The best order of 5 unequal ions in a linear harmonic trap

5 classical particles move on the x axis: 3 of kind A (charge q = 1, trap energy 0.5x²), 1 of kind B (charge q = 4, trap energy 0.5x²) and 1 of kind C (charge q = 9, trap energy 0.5x²). A pair at distance r adds qq′/r. Find the order in the ground state, and enclose its energy E₀.

Bounds, including the cost of other orders, are rounded outwards (lower ones down, upper ones up), and the closest rival's energy down and its slack up. Percentages come from the printed bounds.

Clusters first. Write each trap energy as kx²/2. The k total 5, so Lagrange's identity bounds the trap energy below by Σ_pairs kk′r²/10, and each pair can be minimized alone.
pair | number | energy | best r | minimum
AA | 3 | (1/10)r² + 1/r | 1.71 | 0.8772
AB | 3 | (1/10)r² + 4/r | 2.714 | 2.2104
AC | 3 | (1/10)r² + 9/r | 3.557 | 3.7954
BC | 1 | (1/10)r² + 36/r | 5.646 | 9.5639
So E₀ ≥ 30.21. The sum of a triple's three such pair energies has the minimum (certified as below) AAA 2.936 (×1), AAB 5.607 (×3), AAC 8.779 (×3), BAC 15.610 (×3). Each pair lies in 3 triples, and dividing the total by 3 gives E₀ ≥ 30.97. The 5 clusters of 4, divided by 3, give 31.53.

In a fixed order each pair energy is convex in x′ − x, so it lies above its tangent at trial positions, a constant force qq′/r². The particles then decouple. With G the net force on one from the others, minimizing kx²/2 − Gx gives E ≥ E_trial − Σ (kx − G)²/(2k) for that whole order. Take BAAAC at −2.9, −1, −0.2, 0.7, 3.4. For each later particle, a row gives the distance, the pair energy and the force on that particle.
B₁ | 1.9, 2.1053, 1.108 | 2.7, 1.4815, 0.549 | 3.6, 1.1111, 0.309 | 6.3, 5.7143, 0.907
A₂ | 0.8, 1.25, 1.563 | 1.7, 0.5882, 0.346 | 4.4, 2.0455, 0.465
A₃ | 0.9, 1.1111, 1.235 | 3.6, 2.5, 0.694
A₄ | 2.7, 3.3333, 1.235
particle | G | kx | slack
B₁ | −2.873 | −2.9 | 0.00036
A₂ | −1.266 | −1 | 0.035
A₃ | 0.183 | −0.2 | 0.073
A₄ | 0.655 | 0.7 | 0.0010
C₅ | 3.301 | 3.4 | 0.0049
The rows' pair energies sum to 10.4122 + 3.8837 + 3.6111 + 3.3333, and the trap adds 10.7500. The minimum for BAAAC is therefore in [31.87, 32.00].

trial for BAAAC | lower | upper | gap/E₀
equal spacing 1.6 from −3.2, matched to the equilibrium | 19 | 35 | 50%
equilibrium rounded to 0.1 | 31.87 | 32.00 | 0.41%
equilibrium rounded to 0.01 | 31.97876 | 31.97908 | 0.0010%
equilibrium rounded to 0.001 | 31.9790035 | 31.9790058 | 7.2×10⁻⁶%
Measured from the final upper bound, the cluster bounds leave 5.5%, 3.2% and 1.4%.

The closest rival, ABAAC, taken at −2.8, −1.5, 0, 0.8, 3.5, has the unbalanced forces 0.0017, −0.1071, −0.3919, 0.3612, 0.136, so it can't go below its energy less its slack, 35.390 − 0.158 = 35.232. Certifying all 10 orders (up to reflection) at their equilibria, in interval arithmetic, took 0.01 s.
rank | order | spacings | E, at least
1 | BAAAC | 1.88, 0.86, 0.87, 2.67 | 31.9790052
2 | ABAAC | 1.29, 1.49, 0.88, 2.71 | 35.37
3 | AABAC | 0.86, 1.24, 1.44, 2.77 | 36.94
4 | AAABC | 0.87, 0.78, 1.31, 3.41 | 37.23
5 | ACAAB | 1.70, 2.05, 0.88, 1.92 | 38.91
6 | AAACB | 0.86, 0.79, 1.84, 3.11 | 41.33
7 | AACAB | 0.86, 1.69, 1.91, 2.00 | 41.66
8 | ABACA | 1.24, 1.56, 2.12, 1.67 | 42.88
9 | AABCA | 0.83, 1.18, 2.84, 1.63 | 45.14
10 | AACBA | 0.85, 1.65, 2.76, 1.19 | 46.35
The first equilibrium's energy is at most 31.9790053. So 31.9790052 ≤ E₀ ≤ 31.9790053, and the ground state is BAAAC. Any inequivalent order costs at least 3.3 more, about 10% of E₀.